Ising model on the cubic lattice of linked octahedra, with J₁, J₂, J₄ and J₅

The infinite cubic lattice of linked octahedra consists of the integer points (x, y, z) with exactly two coordinates divisible by 3, with metric R² = x² + y² + z². Each site has a spin σ = ±1, and H = Σ J σᵢσⱼ, counting each pair once, with couplings labelled by symmetry class.

class | R² | example | pairs per site
1 | 1 | (1,0,0) to (2,0,0) | 1/2
2 | 2 | (1,0,0) to (0,1,0) | 2
4 | 5 | (2,0,0) to (0,1,0) | 4
5 | 8 | (2,0,0) to (0,2,0) | 2

Bound the ground-state energy per site, E₀, for (J₁, J₂, J₄, J₅) = (−3, 1, 1, −1), (3, −1, −1, 1), (3, 1, −1, −1) and (−5, −1, 1, 1).

With spatial averages C = ⟨σᵢσⱼ⟩, the energy per site is E = (1/2)J₁C₁ + 2J₂C₂ + 4J₄C₄ + 2J₅C₅. An inequality that holds in every state of a small cluster can be averaged over all the cluster's symmetry images. That makes it a linear constraint on these moments in any configuration, periodic or not. Below, a, b, c, … are the values on a cluster's sites, in order, and brackets give the classes of their pairs. Each step adds a constraint that the last optimum violates, and minimizes E again. The steps were picked from a wider search, with the final certificate known.

For (−3, 1, 1, −1), E = −(3/2)C₁ + 2C₂ + 4C₄ − 2C₅. Term by term, E ≥ −19/2 at the moments (C₁, C₂, C₄, C₅) = (1, −1, −1, 1).
On the triangle a (2,0,0), b (0,1,0), c (0,0,1) [bc in class 2; ab, ac in 4], ⟨(a+b+c)²⟩ = 3 + 2C₂ + 4C₄ ≥ 1, as the sum is odd, so L₁ = 1 + C₂ + 2C₄ ≥ 0. It was −2 at the last optimum; now linear programming gives E ≥ −11/2 at (1, −1, 0, 1).
On the triangle a (1,0,0), b (2,0,0), c (0,2,0) [ab in 1; ac in 4; bc in 5], (a−b+c)² ≥ 1 gives L₂ = 1 − C₁ + C₄ − C₅ ≥ 0. It was −1; now E ≥ −4 at (0, −1, 0, 1).
On (1,0,0), (0,1,0), (0,0,1) [all pairs in class 2], (a+b+c)² ≥ 1 gives L₃ = 1 + 3C₂ ≥ 0. It was −2; now E ≥ −7/2 at (−1/3, −1/3, −1/3, 1).
The certificate is E + 7/2 = (5/4)L₁ + (3/2)L₂ + (1/4)L₃ + (1/2)(1 − C₅), in which no term is negative. From above, a search of periodic cells suggests σ = −1 only where y + z ≡ 0 mod 2 (12-site cell). Per cell 4 of 6, 16 of 24, 32 of 48 and 0 of 24 pairs are antiparallel, which matches the optimum, so E₀ = −7/2.
Relative to the ordering energy (a uniformly random configuration’s energy minus this one’s), 7/2, the gap went 171%, 57%, 14%, 0, and dropping one constraint reopens it to 48% (L₁), 57% (L₂) or 14% (L₃). For general couplings the multipliers are (J₁ + 8J₄)/4 on L₁, −J₁/2 on L₂, (8J₂ − J₁ − 8J₄)/12 on L₃ and (J₁ − 4J₅)/2 on (1 − C₅). Varying J₅ alone, the proof holds for J₅ ≤ −3/4. Above −3/4 the structure is beaten by σ = −1 only where y ≡ 1, 2 mod 3 (6-site cell), with moments (1, −1/3, −1/3, −1/3).

For (3, −1, −1, 1), E = (3/2)C₁ − 2C₂ − 4C₄ + 2C₅. With L₁ to L₃, E ≥ −19/2 at (−1, 1, 1, −1).
On (2,0,0), (0,2,0), (0,0,1) [ac, bc in 4; ab in 5], (a+b−c)² ≥ 1 gives L₄ = 1 − 2C₄ + C₅ ≥ 0. It was −2; now E ≥ −11/2 at (−1, 1, 1, 1).
On (1,0,0), (2,0,0), (0,1,0) [ab in 1; ac in 2; bc in 4], (a+b−c)² ≥ 1 gives L₅ = 1 + C₁ − C₂ − C₄ ≥ 0. It was −2; now E ≥ −4 at (0, 1, 0, −1).
On (2,0,0), (0,2,0), (0,0,2) [all pairs in class 5], (a+b+c)² ≥ 1 gives L₆ = 1 + 3C₅ ≥ 0. It was −2; now E ≥ −7/2 at (1/3, 1, 1/3, −1/3).
The certificate is E + 7/2 = (5/4)L₄ + (3/2)L₅ + (1/4)L₆ + (1/2)(1 − C₂). Take σ = −1 only where z ≡ 0, 1, 5 mod 6 (12-site cell). Per cell 2 of 6, 0 of 24, 16 of 48 and 16 of 24 pairs are antiparallel, which matches the optimum, so E₀ = −7/2.
Relative to the ordering energy, 7/2, the gap went 171%, 57%, 14%, 0, and dropping one constraint reopens it to 48% (L₄), 57% (L₅) or 14% (L₆). As C₄ = 1/3 − (1/2)L₄ + (1/6)L₆, any configuration within ε of E₀ has 1/3 − (2/5)ε ≤ C₄ ≤ 1/3 + (2/3)ε.

For (3, 1, −1, −1), E = (3/2)C₁ + 2C₂ − 4C₄ − 2C₅. With L₁ to L₆, E ≥ −43/6 at (−1/3, −1/3, 1, 1).
On the sites of L₁, (b+c−a)² ≥ 1 gives L₇ = 1 + C₂ − 2C₄ ≥ 0. It was −4/3; now E ≥ −11/2 at (−1, −1/3, 1/3, 1).
On the sites of L₂, (a+b−c)² ≥ 1 gives L₈ = 1 + C₁ − C₄ − C₅ ≥ 0. It was −4/3; now E ≥ −7/2 at (1/3, −1/3, 1/3, 1).
The certificate is E + 7/2 = (1/4)L₃ + (5/4)L₇ + (3/2)L₈ + (1/2)(1 − C₅). Take σ = −1 only where z ≡ 0 mod 2 (12-site cell). Per cell 2 of 6, 16 of 24, 16 of 48 and 0 of 24 pairs are antiparallel, which matches the optimum, so E₀ = −7/2.
Relative to the ordering energy, 7/2, the gap went 105%, 57%, 0, and dropping one constraint reopens it to 14% (L₃), 48% (L₇) or 57% (L₈). The simpler choice of σ = +1 everywhere has moments (1, 1, 1, 1), so the certificate's nonzero term is L₃ = 4, and it lies (1/4)·4 = 1 above the lower bound.

For (−5, −1, 1, 1), E = −(5/2)C₁ − 2C₂ + 4C₄ + 2C₅. With L₁ to L₈, E ≥ −15/2 at (1/3, 1, −1, −1/3).
On the sites of L₅, (b+c−a)² ≥ 1 gives L₉ = 1 − C₁ − C₂ + C₄ ≥ 0. It was −4/3; now E ≥ −25/6 at (−1, 1, −1, −1/3).
On the sites of L₄, (a+b+c)² ≥ 1 gives L₁₀ = 1 + 2C₄ + C₅ ≥ 0. It was −4/3; now E ≥ −23/6 at (1, −1/3, −1/3, −1/3).
The certificate is E + 23/6 = (1/2)L₁ + (7/12)L₆ + (5/2)L₉ + (1/4)L₁₀. Take σ = −1 only where y ≡ 1, 2 mod 3 (6-site cell). Per cell 0 of 3, 8 of 12, 16 of 24 and 8 of 12 pairs are antiparallel, which matches the optimum, so E₀ = −23/6.
Relative to the ordering energy, 23/6, the gap went 96%, 8.7%, 0, and dropping one constraint reopens it to 17% (L₆), 70% (L₉) or 8.7% (L₁₀). Dropping just L₁ costs nothing. For general couplings the multipliers are (4J₂ − J₁)/2 on L₁, (8J₂ + 8J₅ − 3J₁ − 8J₄)/12 on L₆, −J₁/2 on L₉ and (3J₁ − 8J₂ + 8J₄)/4 on L₁₀. Varying J₅ alone, the proof holds for J₅ ≥ 1/8. Below 1/8 the structure is beaten by σ = −1 only where x + y + z ≡ 0 mod 2 (12-site cell), with moments (−1, 1, −1, 1).

The searches whose results were kept took 0.7 s.